Relaxation rate of a birth–death process with pairwise autocatalysis

A count n = 0, 1, 2, … rises by one at rate b(n) = 0.5 + 4n + 0.5n(n − 1) (inflow + division + pairwise autocatalysis) and falls by one at rate d(n) = 3n + n(n − 1) + 0.2n(n − 1)(n − 2) (decay + pairwise competition + three-body loss). Bound the generator's gap Δ, with no cut-off on n.

Bounds are rounded outwards (lower ones down, upper ones up), and the constant B in Hardy's inequality is rounded up. Percentages come from the printed bounds.

For any observable f, the differences f(n+1) − f(n) decay under a tridiagonal matrix whose row n is −d(n), a(n) = b(n) + d(n+1), −b(n+1). Constants drop out, so its lowest level is Δ. A positive trial vector with successive ratios v(n) gives Chen's Barta-type bound Δ ≥ inf κ(n), κ = a(n) − d(n)/v(n−1) − b(n+1)v(n).
With v = 1, κ = 0.6n² + 0.4n − 1, and runs −1, 0, 2.2, 5.6, 10.2, 16, …. Its least value is at n = 0, and gives no bound.

From π(n+1)/π(n) = b(n)/d(n+1), the equilibrium π runs 0.731, 0.122, 0.069, 0.040, 0.022, 0.010, 0.0044, …, with median 0. Hardy's inequality gives Δ ≥ 1/(4B), where B is the largest product of a tail's probability and the resistance Σ1/(πb) between it and the median. From the unrounded π, the largest is 0.26926 × 2.7370 for n ≥ 1. So Δ ≥ 1/(4 × 0.737) ≥ 0.339.

To force κ ≥ x, take p(n) = b(n+1)v(n) from the pivots p(n) = a(n) − x − b(n)d(n)/p(n−1):
n | b | d | a | p at x = 1.36, rounded down | at 1.38, up
0 | 0.5 | 0 | 3.5 | 2.14 | 2.12
1 | 4.5 | 3 | 12.5 | 4.83 | 4.76
2 | 9.5 | 8 | 25.7 | 8.6 | 8.36
3 | 15.5 | 16.2 | 44.3 | 13.7 | 12.9
4 | 22.5 | 28.8 | 69.5 | 20.8 | 17.9
5 | 30.5 | 47 | 102.5 | 32.2 | 21.1
6 | 39.5 | 72 | 144.5 | 54.8 | 8.34
7 | 49.5 | 105 | 196.7 | – | −427
As p(6) ≥ b(7), continue with v = 1. Then κ(7 + j) − 1.36 ≥ 0.6j² + 8.8j + 29.84 ≥ 0, so Δ ≥ 1.36. The pivot −427 shows that a finite block has a level at or below 1.38, so Δ ≤ 1.38.

The same two tests, with x optimized:
pivots kept | tail v | Δ ≥ | Δ ≤ | width over the best upper bound | seconds
2 | 1 | none | 2.20 | – | 0.05
3 | 1 | 0.396 | 1.73 | 97% | 0.05
5 | 1 | 1.272 | 1.432 | 12% | 0.05
7 | 1 | 1.3649 | 1.3787 | 1.0% | 0.05
9 | 1 | 1.37096 | 1.37190 | 0.069% | 0.05
10 | 1 | 1.37122 | 1.37145 | 0.017% | 0.05
12 | 1 | 1.37129 | 1.37131 | 0.0015% | 0.04

So 1.37129 ≤ Δ ≤ 1.37131, a width of 0.0015% of the upper bound. Hardy reaches 25% of that bound. The test function n has ⟨b⟩/Var n ≈ 3.295/1.341, about 1.79 times that bound (uncertified).